BC¹⁰⁺ at a bond length of 1.5, lowest δ state: bounding the mean of (2z² − x² − y²)/2 from both sides by a moment bootstrap

An electron moves around two fixed nuclei on the z axis: A, of charge 6, at z = −0.75, and B, of charge 5, at z = 0.75. Its distances are a from A and b from B. E is the lowest level with angular momentum 2 about the z axis. In atomic units, without the constant Coulomb energy between A and B,
  H = −∇²/2 + V, with V = −6/a − 5/b.
Take it as known from a trial state that E ≤ −4.82777. The trial state's other means are not bounds, however. The task is to bound the mean of (2z² − x² − y²)/2 in the exact state, without a basis set.

Use the prolate spheroidal coordinates λ = 2(a + b)/3 and μ = 2(a − b)/3, and let p = λ² − μ², so that λ ≥ 1, −1 ≤ μ ≤ 1 and V = 4μ/(3p) − 44λ/(3p). The lowest state is unique and has no nodes beyond those that its symmetry forces, so it is χ times a function of λ and μ, where χ = (x + iy)². As ∇²χ = 0, ∇²(χf) = χΔf, where Δf = ∇²f + 2∇χ·∇f/χ. Then
  |∇λ|² = 16(λ² − 1)/(9p), |∇μ|² = 16(1 − μ²)/(9p), ∇λ·∇μ = 0, Δλ = 32λ/(3p), Δμ = −32μ/(3p).
The quantity to bound is the mean of O = 9/32 − 9λ²/32 − 9μ²/32 + 27λ²μ²/32. In the trial state, which comes from a large variational calculation, this mean is about −0.431 (computed).

Let ψ be the lowest state, ⟨X⟩ the mean of X with weight |ψ|², and g = ∇ ln(ψ/χ). For any function f, ⟨f(H − E)⟩ = 0, which after integrating by parts reads
  ⟨f|g|²/2 + f(V − E) − Δf/4⟩ = 0.
For any vector field Y, integrating by parts gives
  ⟨Y·g + div Y/2⟩ = 0,
where div includes the weight |χ|², so that div(h∇v) = ∇h·∇v + hΔv. Here Y and ∇f must stay bounded near the charges, have no jumps, and grow at most like a power, so that no boundary term is left. The bootstrap keeps a few of these identities, forgets that they come from a wave function, and allows any probability distribution of the configuration and of g that satisfies them. The bound is the most extreme mean of any allowed distribution. An identity that this distribution already satisfies can't improve it alone. One that it violates may not either, if other distributions tie with it. To prove a bound, add the identities with multipliers, so that f and Y become sums. Completing the square in g gives
  ⟨f(V − E) − Δf/4 + div Y/2 − |Y|²/(2f)⟩ ≤ 0, provided that f ≥ 0.
As f ≥ 0, this stays true with E raised to −4.82777. Call the function in these brackets U. Then if O + U ≥ C everywhere, ⟨O⟩ ≥ C, and if O − U ≤ C everywhere, ⟨O⟩ ≤ C. “Proved” means that this was verified rigorously for all configurations by Bernstein subdivision. Proved bounds are rounded outwards. Limits are for ε → 0⁺, and a vanishing probability can still add to a mean that is large there. The distributions are rounded, so they meet even the kept identities only to within about 3% of their terms.

Each round scans a list of 26 simple identities for single additions, taking each f with its matching Y. It also looks for groups, by adding all the identities up to some degree and, if they gain, dropping the least useful in turn. It sets aside additions that gain too little, are numerically doubtful, or would bring more than 6 new identities or 14 in all. Of the rest it keeps the one with the largest estimate of ln(old gap/new gap)/(n + 1), even if another has a better bound. Here n is the number of identities added, and the gap is to the trial state's mean of O. Any other additions shown are picked afterwards, and only if their bounds are worse and don't nearly tie. The tests on the distributions also come afterwards, and play no part in the choice.

First the lower bound. Start with (1) and (2):
  (1) f = 1: ⟨|g|²⟩/2 + 4⟨μ/p⟩/3 − 44⟨λ/p⟩/3 − E = 0.
  (2) Y = ∇λ: ⟨∇λ·g⟩ + 16⟨λ/p⟩/3 = 0.
No bound is found with these alone, so the search first adds (3) and (4):
  (3) f = λ²: ⟨λ²|g|²⟩/2 + 8⟨1/p⟩/9 − 56⟨λ²/p⟩/9 − 44⟨λ³/p⟩/3 + 4⟨λ²μ/p⟩/3 − E⟨λ²⟩ = 0.
  (4) Y = λ²∇λ: ⟨λ²∇λ·g⟩ + 64⟨λ³/p⟩/9 − 16⟨λ/p⟩/9 = 0.
With f = 0.22λ² − 0.22 and Y = (0.4λ² − 0.08)∇λ, ⟨O⟩ ≥ −1.16 is proved.
The allowed distribution with the smallest ⟨O⟩ is about this one (computed), which no wave function has:
  probability 0.87 at λ = 2.46, μ = −0.03 (1.8 from A), with g = −2.11∇λ
  probability 0.13 at λ = 1.2, μ = −1 (on the axis, 0.15 from A), with g = −5.12∇λ

Round 1. Some of the candidate identities, tested on this distribution with E = −4.82777:
  (5) Y = ∇μ: ⟨∇μ·g⟩ − 16⟨μ/p⟩/3 = 0.
    Here the left side is 0 + 1.60 ≈ 1.60.
  (6) f = μ: ⟨μ|g|²⟩/2 + 8⟨μ/p⟩/3 − 44⟨λμ/p⟩/3 + 4⟨μ²/p⟩/3 − E⟨μ⟩ = 0.
    Here the left side is −3.12 − 0.80 + 5.36 + 0.39 − 0.75 ≈ 1.08.
  (7) Y = μ∇λ: ⟨μ∇λ·g⟩ + 16⟨λμ/p⟩/3 = 0.
    Here the left side is 1.27 − 1.95 ≈ −0.68.
  (8) Y = λμ²∇λ: ⟨λμ²∇λ·g⟩ + 56⟨λ²μ²/p⟩/9 − 8⟨μ²/p⟩/9 = 0.
    Here the left side is −1.43 + 2.65 − 0.26 ≈ 0.96.
  (9) f = λ: ⟨λ|g|²⟩/2 − 8⟨λ/p⟩/3 − 44⟨λ²/p⟩/3 + 4⟨λμ/p⟩/3 − E⟨λ⟩ = 0.
    Here the left side is 10.7 − 1.9 − 19.0 − 0.5 + 11.1 ≈ 0.4.
  (10) Y = λ∇λ: ⟨λ∇λ·g⟩ + 56⟨λ²/p⟩/9 − 8⟨1/p⟩/9 = 0.
    Here the left side is −8.12 + 8.06 − 0.39 ≈ −0.45.
  (11) Y = λ∇μ: ⟨λ∇μ·g⟩ − 16⟨λμ/p⟩/3 = 0.
    Here the left side is 0 + 1.95 ≈ 1.95.
Adding identities to those kept so far would give (computed):
  (5): ⟨O⟩ ≥ −1.11
  (6) and (7): ⟨O⟩ ≥ −1.11
  (8): ⟨O⟩ ≥ −0.84
  (9) and (10): ⟨O⟩ ≥ −0.98
  (11): ⟨O⟩ ≥ −1.11
Keep (8). With f = 0.246λ² − 0.008 and Y = (0.04 + 0.5λ² + 0.6λμ²)∇λ, ⟨O⟩ ≥ −0.85 is proved.
The allowed distribution with the smallest ⟨O⟩ is about this one (computed), which no wave function has:
  probability 0.912 at λ = 1.9, μ = −0.1 (1.4 from A), with g = −2.11∇λ
  probability 0.067 at λ = 1.59, μ = −1 (on the axis, 0.44 from A), with g = −3.68∇λ
  probability 0.021 at λ = 7, μ = 0 (in the midplane), with g = −2.04∇λ

Round 2. Some of the candidate identities, tested on this distribution with E = −4.82777:
  (5) as above.
    Here the left side is 0 + 0.369 ≈ 0.369.
  (12) Y = μ∇μ: ⟨μ∇μ·g⟩ + 8⟨1/p⟩/9 − 56⟨μ²/p⟩/9 = 0.
    Here the left side is 0 + 0.265 − 0.289 ≈ −0.024.
  (10) as above.
    Here the left side is −5.93 + 6.51 − 0.26 ≈ 0.32.
  (11) as above.
    Here the left side is 0 + 0.629 ≈ 0.629.
Adding identities to those kept so far would give (computed):
  (5), (10) and (12): ⟨O⟩ ≥ −0.64
  (5): ⟨O⟩ ≥ −0.79
  (11): ⟨O⟩ ≥ −0.78
Keep (5), (10) and (12). Leaving one of them out would give, for example (computed):
  (5) and (12) alone: ⟨O⟩ ≥ −0.78
  (5) and (10) alone: ⟨O⟩ ≥ −0.78
With f = 6.83 + 0.355λ² and Y = (12.88 + 1.2λ + 0.6λ² + 0.95λμ²)∇λ + (2.3 − 5μ)∇μ, ⟨O⟩ ≥ −0.66 is proved.
The allowed distribution with the smallest ⟨O⟩ is about this one (computed), which no wave function has:
  probability 0.661 at λ = 1.73, μ = −0.23 (1.1 from A), with g = −2.13∇λ − 0.44∇μ
  probability 0.29 at λ = 2.84, μ = −0.15 (2.0 from A), with g = −2.19∇λ − 0.31∇μ
  probability 0.043 at λ = 2.7, μ = −1 (on the axis, 1.3 from A), with g = −2.45∇λ − 0.775∇μ
  probability 0.006 at λ = 1.1, μ = 1 (on the axis, 0.075 from B), with g = −2.2∇λ + 0.37∇μ

Round 3. Some of the candidate identities, tested on this distribution with E = −4.82777:
  (13) f = λμ²: ⟨λμ²|g|²⟩/2 − 8⟨λ/p⟩/9 + 32⟨λμ²/p⟩/9 − 44⟨λ²μ²/p⟩/3 + 4⟨λμ³/p⟩/3 − E⟨λμ²⟩ = 0.
    Here the left side is 0.89 − 0.48 + 0.26 − 1.86 + 0.01 + 0.97 ≈ −0.21.
  (11) as above.
    Here the left side is −0.343 + 0.490 ≈ 0.147.
Adding identities to those kept so far would give (computed):
  (13): ⟨O⟩ ≥ −0.586
  (11): ⟨O⟩ ≥ −0.626
Keep (13). With f = 3.76 + 0.246λ² − 0.6λμ² and Y = (7 + 0.7λ + 0.4λ² − 0.5λμ²)∇λ + (1.3 − 3μ)∇μ, ⟨O⟩ ≥ −0.593 is proved.
The allowed distribution with the smallest ⟨O⟩ is about this one (computed), which no wave function has:
  probability 0.57 at λ = 1.7, μ = −0.33 (1.0 from A), with g = −2.12∇λ − 0.53∇μ
  probability 0.32 at λ = 2.84, μ = −0.13 (2.0 from A), with g = −2.13∇λ − 0.3∇μ
  probability 0.057 at λ = 2.33, μ = 1 (on the axis, 1.0 from B), with g = −2.61∇λ + 0.46∇μ
  probability 0.053 at λ = 1.29, μ = 0.63 (0.50 from B), with g = −2.15∇λ + 0.15∇μ

Round 4. Some of the candidate identities, tested on this distribution with E = −4.82777:
  (7) as above.
    Here the left side is 0.289 − 0.350 ≈ −0.061.
  (14) Y = μ²∇μ: ⟨μ²∇μ·g⟩ + 16⟨μ/p⟩/9 − 64⟨μ³/p⟩/9 = 0.
    Here the left side is −0.016 − 0.060 − 0.113 ≈ −0.189.
Adding identities to those kept so far would give (computed):
  (7): no gain (meaning under about 1% of what is left to gain)
  (14): ⟨O⟩ ≥ −0.536
Keep (14). With f = 5.58 + 0.159λ² − 0.6λμ² and Y = (10.34 + λ + 0.14λ² − 0.36λμ²)∇λ + (1.7 − 4μ − 0.6μ²)∇μ, ⟨O⟩ ≥ −0.54 is proved.

Now the upper bound. Start with (1) and (2).
No bound is found with these alone, so the search first adds (3) and (4).
With f = 0.27λ² − 0.267 and Y = (0.4λ² − 0.08)∇λ, ⟨O⟩ ≤ 4.8 is proved.

Round 1. Some of the candidate identities:
  (15) Y = λμ∇λ: ⟨λμ∇λ·g⟩ + 56⟨λ²μ/p⟩/9 − 8⟨μ/p⟩/9 = 0.
Adding identities to those kept so far would give (computed):
  (15): no gain
  (12): ⟨O⟩ ≤ 1.8
  (7): no gain
  (5): no gain
Keep (12). With f = 2.6 + 0.2λ² and Y = (7 + 0.1λ²)∇λ − 7μ∇μ, ⟨O⟩ ≤ 1.9 is proved.
The allowed distribution with the largest ⟨O⟩ is about this one (computed), which no wave function has:
  probability 0.67 at λ = 1.68, μ = −0.26 (1.1 from A), with g = −2.3∇λ − 0.58∇μ
  probability 0.33 at λ = 3.32, μ = −1 (on the axis, 1.7 from A), with g = −1.69∇λ − 1.46∇μ

Round 2. Some of the candidate identities, tested on this distribution with E = −4.82777:
  (6) as above.
    Here the left side is −1.40 − 0.26 + 3.16 + 0.07 − 2.43 ≈ −0.86.
  (7) as above.
    Here the left side is 1.46 − 1.15 ≈ 0.31.
  (10) as above.
    Here the left side is −6.34 + 6.53 − 0.25 ≈ −0.06.
  (11) as above.
    Here the left side is −0.39 + 1.15 ≈ 0.76.
  (16) Y = μ²∇λ: ⟨μ²∇λ·g⟩ + 16⟨λμ²/p⟩/3 = 0.
    Here the left side is −1.11 + 0.73 ≈ −0.38.
  (5) as above.
    Here the left side is −0.234 + 0.513 ≈ 0.279.
Adding identities to those kept so far would give (computed):
  (6) and (7): ⟨O⟩ ≤ 1.49
  (10): ⟨O⟩ ≤ 1.71
  (11): ⟨O⟩ ≤ 1.47
  (16): ⟨O⟩ ≤ 0.88
  (5): ⟨O⟩ ≤ 1.36
Keep (16). With f = 0.78 + 0.284λ² and Y = (3 + 0.5λ² − 3μ²)∇λ − 4μ∇μ, ⟨O⟩ ≤ 0.93 is proved.
The allowed distribution with the largest ⟨O⟩ is about this one (computed), which no wave function has:
  probability 0.878 at λ = 1.78, μ = −0.41 (1.0 from A), with g = −2.43∇λ − 0.976∇μ
  probability 0.11 at λ = 2.5, μ = −1 (on the axis, 1.1 from A), with g = −1.22∇λ − 1.57∇μ
  probability 0.012 at λ = 10, μ = −1 (on the axis, 6.8 from A), with g = −1.71∇λ − 0.14∇μ

Round 3. Some of the candidate identities, tested on this distribution with E = −4.82777:
  (7) as above.
    Here the left side is 1.40 − 1.42 ≈ −0.02.
  (17) f = λ³: ⟨λ³|g|²⟩/2 + 8⟨λ/p⟩/3 − 32⟨λ³/p⟩/3 − 44⟨λ⁴/p⟩/3 + 4⟨λ³μ/p⟩/3 − E⟨λ³⟩ = 0.
    Here the left side is 53.4 + 1.5 − 22.4 − 72.9 − 1.5 + 90.1 ≈ 48.2.
  (11) as above.
    Here the left side is −0.75 + 1.42 ≈ 0.67.
  (5) as above.
    Here the left side is −0.422 + 0.752 ≈ 0.330.
  (18) Y = λ³∇λ: ⟨λ³∇λ·g⟩ + 8⟨λ⁴/p⟩ − 8⟨λ²/p⟩/3 = 0.
    Here the left side is −55.7 + 39.7 − 2.9 ≈ −18.9.
Adding identities to those kept so far would give (computed):
  (7): no gain
  (11): ⟨O⟩ ≤ 0.64
  (5): ⟨O⟩ ≤ 0.61
  (17) and (18): ⟨O⟩ ≤ 0.49
Keep (17) and (18). Leaving one of them out would give, for example (computed):
  (17) alone: ⟨O⟩ ≤ 0.66
With f = 3.36 − 0.988λ² + 0.28λ³ and Y = (7.2 − 2λ² − 3μ² + 0.6λ³)∇λ − 5μ∇μ, ⟨O⟩ ≤ 0.54 is proved.
The allowed distribution with the largest ⟨O⟩ is about this one (computed), which no wave function has:
  probability 0.841 at λ = 1.98, μ = −0.36 (1.2 from A), with g = −2.19∇λ − 1.08∇μ
  probability 0.11 at λ = 3.7, μ = −1 (on the axis, 2.0 from A), with g = −1.8∇λ − 1.24∇μ
  probability 0.044 at λ = 1.04, μ = −0.72 (0.24 from A), with g = −1.59∇λ − 1.38∇μ
  probability 0.005 at λ = 1.9, μ = −0.5 (1.1 from A), with g = −1.95∇λ − 1.46∇μ

Round 4. Some of the candidate identities, tested on this distribution with E = −4.82777:
  (11) as above.
    Here the left side is −0.84 + 1.33 ≈ 0.49.
  (13) as above.
    Here the left side is 1.98 − 0.49 + 0.47 − 4.06 − 0.11 + 3.13 ≈ 0.92.
  (8) as above.
    Here the left side is −1.97 + 1.72 − 0.07 ≈ −0.32.
  (10) as above.
    Here the left side is −6.34 + 6.71 − 0.28 ≈ 0.09.
  (14) as above.
    Here the left side is −0.097 − 0.259 + 0.344 ≈ −0.012.
Adding identities to those kept so far would give (computed):
  (11): ⟨O⟩ ≤ 0.28
  (8) and (13): ⟨O⟩ ≤ 0.13
  (10): ⟨O⟩ ≤ 0.47
  (14): no gain
Keep (8) and (13). Leaving one of them out would give, for example (computed):
  (13) alone: ⟨O⟩ ≤ 0.19
  (8) alone: ⟨O⟩ ≤ 0.34
With f = 2.6 − 0.674λ² + 0.184λ³ + 0.8λμ² and Y = (5.3 − 1.3λ² − 0.5μ² + 0.4λ³ + 0.8λμ²)∇λ − 3.4μ∇μ, ⟨O⟩ ≤ 0.16 is proved.

Together, −0.54 ≤ ⟨O⟩ ≤ 0.16.